Bounding H² instead of H: an Ising model with Dzyaloshinskii–Moriya terms on an open chain of three sites

Each site has a spin ½ with Pauli matrices X, Y, Z, and a string is a product of these. Enclose the lowest eigenvalue E₀ of
  (a) H = Z₁Z₂ + Z₂Z₃ + X₁Z₂ − Z₁X₂ + X₂Z₃ − Z₂X₃
  (b) H = −3Z₁Z₂ − 3Z₂Z₃ + X₁Z₂ − Z₁X₂ + X₂Z₃ − Z₂X₃

Bounds are rounded outwards (lower ones down, upper ones up). Percentages come from the rounded numbers as printed.

(a) A sum Σ aP of mutually anticommuting strings squares to Σ a², so it is at least −√(Σ a²). Splitting the terms into such groups,
  −Z₁X₂ − Z₂X₃ + Z₂Z₃ ≥ −√(1 + 1 + 1) = −√3
  X₁Z₂ + Z₁Z₂ + X₂Z₃ ≥ −√(1 + 1 + 1) = −√3
and E₀ ≥ −2√3 ≥ −3.4642.

In H², only commuting pairs leave cross terms:
  2(Z₁Z₂)(Z₂Z₃) = 2Z₁Z₃
  2(Z₁Z₂)(−Z₂X₃) = −2Z₁X₃
  2(Z₂Z₃)(X₁Z₂) = 2X₁Z₃
  2(X₁Z₂)(−Z₁X₂) = −2Y₁Y₂
  2(X₁Z₂)(−Z₂X₃) = −2X₁X₃
  2(−Z₁X₂)(X₂Z₃) = −2Z₁Z₃
  2(X₂Z₃)(−Z₂X₃) = −2Y₂Y₃
So H² = 6 − 2Z₁X₃ + 2X₁Z₃ − 2Y₁Y₂ − 2X₁X₃ − 2Y₂Y₃.

Grouping again,
  −2Y₁Y₂ − 2X₁X₃ − 2Z₁X₃ ≤ √(4 + 4 + 4) = 2√3
  2X₁Z₃ − 2Y₂Y₃ ≤ √(4 + 4) = 2√2
Thus H² ≤ 6 + 2√2 + 2√3 and E₀ ≥ −3.5061.

Squaring once more helps. B = H² − 6 has B² = 20,
so B ≤ 2√5 and E₀ ≥ −3.2361.

For an upper bound, take the state (unnormalized, with Z = 1 on ↑):
  |↑↑↑⟩ + 5|↑↑↓⟩ − 7|↑↓↑⟩ + 6|↑↓↓⟩ − 4|↓↑↓⟩ − 3|↓↓↑⟩ + 2|↓↓↓⟩ on sites 1, 2 and 3, with ⟨X₁Z₂⟩ = −53/70, ⟨Z₁X₂⟩ = 31/70, ⟨Z₁Z₂⟩ = −31/70, ⟨X₂Z₃⟩ = ⟨Z₂Z₃⟩ = −29/70, ⟨Z₂X₃⟩ = 53/70
This gives ⟨H⟩ = −31/70 − 29/70 − 53/70 − 31/70 − 29/70 − 53/70 = −113/35 ≤ −3.2285.

Hence −3.2361 ≤ E₀ ≤ −3.2285, a gap of 0.24% of the trial energy's depth below the spectrum's mean (at 0). Numerically (uncertified) E₀ ≈ −3.23607, so the upper bound has over 99% of the slack.

(b) Grouping the terms,
  −Z₁X₂ − Z₂X₃ − 3Z₂Z₃ ≥ −√(1 + 1 + 9) = −√11
  X₁Z₂ − 3Z₁Z₂ + X₂Z₃ ≥ −√(1 + 9 + 1) = −√11
and E₀ ≥ −2√11 ≥ −6.6333.

The cross terms are
  2(−3Z₁Z₂)(−3Z₂Z₃) = 18Z₁Z₃
  2(−3Z₁Z₂)(−Z₂X₃) = 6Z₁X₃
  2(−3Z₂Z₃)(X₁Z₂) = −6X₁Z₃
  2(X₁Z₂)(−Z₁X₂) = −2Y₁Y₂
  2(X₁Z₂)(−Z₂X₃) = −2X₁X₃
  2(−Z₁X₂)(X₂Z₃) = −2Z₁Z₃
  2(X₂Z₃)(−Z₂X₃) = −2Y₂Y₃
So H² = 22 + 16Z₁Z₃ + 6Z₁X₃ − 6X₁Z₃ − 2Y₁Y₂ − 2X₁X₃ − 2Y₂Y₃.

Grouping again,
  −2Y₁Y₂ − 2X₁X₃ + 6Z₁X₃ ≤ √(4 + 4 + 36) = 2√11
  −6X₁Z₃ + 16Z₁Z₃ − 2Y₂Y₃ ≤ √(36 + 256 + 4) = 2√74
Thus H² ≤ 22 + 2√11 + 2√74 and E₀ ≥ −6.7704.

Squaring once more helps. B = H² − 22 has B² = 340,
so B ≤ 2√85 and E₀ ≥ −6.3592.

For an upper bound, take these blocks side by side:
  |↑↓⟩ + 6|↓↓⟩ on sites 1 and 2, with ⟨X₂⟩ = ⟨Z₁X₂⟩ = 0, ⟨Z₂⟩ = −1, ⟨X₁Z₂⟩ = −12/37, ⟨Z₁Z₂⟩ = 35/37
  |↑⟩ − 6|↓⟩ on site 3, with ⟨X₃⟩ = −12/37, ⟨Z₃⟩ = −35/37
A term's mean is the product of its parts' means in the blocks. This gives ⟨H⟩ = −3·(35/37) − 3·(−1)·(−35/37) − 12/37 − (−1)·(−12/37) = −234/37 ≤ −6.3243.

Hence −6.3592 ≤ E₀ ≤ −6.3243, a gap of 0.55% of the trial energy's depth below the spectrum's mean (at 0). Numerically E₀ ≈ −6.35917, so the upper bound has over 99% of the slack.